Exactly solvable pieces for the spin-1/2 Heisenberg model on a five-coordinated hexagonal net, J = (1, 1, 1)

Spins 1/2 sit on an infinite five-coordinated hexagonal net. Its 3D cell has six sites (A1 to A6), and A1(1,1,0) is A1 shifted by (1,1,0) cells. Each cell's 15 bonds form three symmetry classes:
class 1, J₁ = 1: A1–A1(1,1,0), A2–A2(1,0,0), A3–A3(1,0,0), A4–A4(0,1,0), A5–A5(0,1,0), A6–A6(1,1,0) (making chains)
class 2, J₂ = 1: A1–A6(0,0,1), A2–A3, A4–A5 (making dimers)
class 3, J₃ = 1: A1–A2, A1–A2(0,1,0), A3–A4, A3–A4(−1,−1,0), A5–A6, A5–A6(1,0,0) (making chains)
H = Σ J Sᵢ·Sⱼ counts each bond once, with ħ = 1. Bound the ground-state energy per site, e.

Decimal bounds are rounded outwards (lower ones down, upper ones up). Gaps and percentages come from the printed numbers.

Let cₖ be the mean of ⟨S·S⟩ over class k. The classes have 1, 1/2 and 1 bonds per site, so e = c₁ + (1/2)c₂ + c₃. An operator inequality on a small piece, averaged over its symmetry copies, constrains c₁, c₂ and c₃ in any state. Minimizing e under such constraints gives a lower bound. A piece's sites are numbered as listed, and a sum of spins shares its letter with its quantum number.

Single bonds allow −3/4 ≤ c₁, c₂, c₃ ≤ 1/4, so e ≥ −15/8, with the optimum c = (−3/4, −3/4, −3/4).

Stars.
(a) On the five-arm star {A1, A2, A2(0,1,0), A6(0,0,1), A1(1,1,0), A1(−1,−1,0)}, K = S₂+…+S₆ and T = S₁+K give S₁·K = (1/2)T(T+1) − (1/2)K(K+1) − 3/8, with minimum −7/4 at (K, T) = (5/2, 2) (next −5/4 at (3/2, 1), then −3/4 at (1/2, 0)). Its bonds 1–5, 1–6 (class 1), 1–4 (class 2) and 1–2, 1–3 (class 3) give 2c₁ + c₂ + 2c₃ ≥ −7/4, which the last optimum's −15/4 violates.
By (a), e = (1/2)(2c₁ + c₂ + 2c₃) ≥ −7/8, now at c = (−1/4, −3/4, −1/4).

Complete multipartite pieces.
(b) On the square {A1, A2(−1,0,0), A2, A1(−1,−1,0)} (opposite corners first), K = S₁+S₂, L = S₃+S₄ and T = K+L give K·L = (1/2)T(T+1) − (1/2)L(L+1) − (1/2)K(K+1), with minimum −2 at (K, L, T) = (1, 1, 0) (next −1 at (1, 1, 1)). Its bonds 1–4, 2–3 (class 1) and 1–3, 2–4 (class 3) give 2c₁ + 2c₃ ≥ −2, which the last optimum's −1 satisfies.
They gain nothing, as c = (−1/4, −3/4, −1/4) still satisfies both inequalities kept for these pieces. The other is 2c₁ + 2c₂ ≥ −2, from equal weights on the square {A1, A6(1,1,1), A6(0,0,1), A1(1,1,0)} (opposite corners first).

Trial states give upper bounds.
Point the spins in a plane, with A1 at 0°, A2 at 120°, A3 at 300°, A4 at 60°, A5 at 240°, A6 at 0°, and turn them by 120°, 120° and 180° per cell along the three axes. Then c₁ = (1/4)cos 120°, c₂ = (1/4)cos 180° and c₃ = (1/4)cos 120°, so e ≤ −3/8 = −0.375.
Put A3, A4 and A6 down and A1, A2 and A5 up, reversing with each step along the second axis. Then 4 of 6, 3 of 3 and 4 of 6 bonds are antiparallel, so c = (−1/12, −1/4, −1/12) and e ≤ −7/24 < −0.2916.
On each antiparallel bond, with i up and j down, now apply exp(−2iθ SˣᵢSʸⱼ), and write s = sin θ, u = cos θ. These gates commute, and a partner of spin S shortens a site's mean spin by u^(2S). Summing 2S over a site's partners gives m = 4 (A1, A4), 2 (A2, A3) and 5 (A5, A6). With g = uᵐ⁻¹, a gated bond's ⟨S·S⟩ is multiplied by gᵢgⱼ + s(gᵢ + gⱼ), and any other's by u^(2S) for each partner that its ends don't share:
  c₁ = (1/12)u⁴ − (1/12)u⁶ − (1/12)u⁸ − (1/6)su³ − (1/6)su⁴
  c₂ = −(1/12)u² − (1/6)u⁷ − (1/6)su − (1/6)su³ − (1/6)su⁴
  c₃ = −(1/12)u⁴ + (1/12)u⁶ − (1/12)u⁸ − (1/12)su − (1/12)su³ − (1/6)su⁴
At s = 0.33, c ≈ (−0.1353, −0.3274, −0.1525) and e ≤ −0.4515.
Or isolate the bonds {A1, A2}, {A3, A4} and {A5, A6}, repeated in every cell. Rotation-averaged ground states make all other bonds vanish. So e ≤ (−3 × 3/4)/6 = −3/8 = −0.375.

Each row keeps the pieces above it, except in the last column. Gaps run from the exact fractions above to the −0.4515 of the gated state, relative to its magnitude.
pieces added | inequalities kept for these pieces (the strongest for each left side) | e ≥ | gap | e ≥ from these and single bonds
single bonds | 6 | −1.8750 | 315% | −1.8750
stars | 13 | −0.8750 | 94% | −0.8750
complete multipartite pieces | 2 | −0.8750 | 94% | −1.3750
The last column also rests on:
  for complete multipartite pieces, e = (1/2)c₂ + (1/2)(2c₁ + 2c₃) ≥ −3/8 − 1 = −11/8
Of the inequalities kept in all rows together, twelve aren't printed above, as no bound in the table needs them.

So −0.8750 ≤ e ≤ −0.4515.

Varying J₂ alone also uses:
  2c₁ + 2c₃ ≥ −3/2, from equal weights on the four-arm star {A1, A2, A2(0,1,0), A1(1,1,0), A1(−1,−1,0)}
The bound is then a broken line:
J₂ | optimal c | e ≥
0 to 1 | (−1/2, −1/4, −1/4) | −3/4 − (1/8)J₂
1 to 2 | (−1/4, −3/4, −1/4) | −1/2 − (3/8)J₂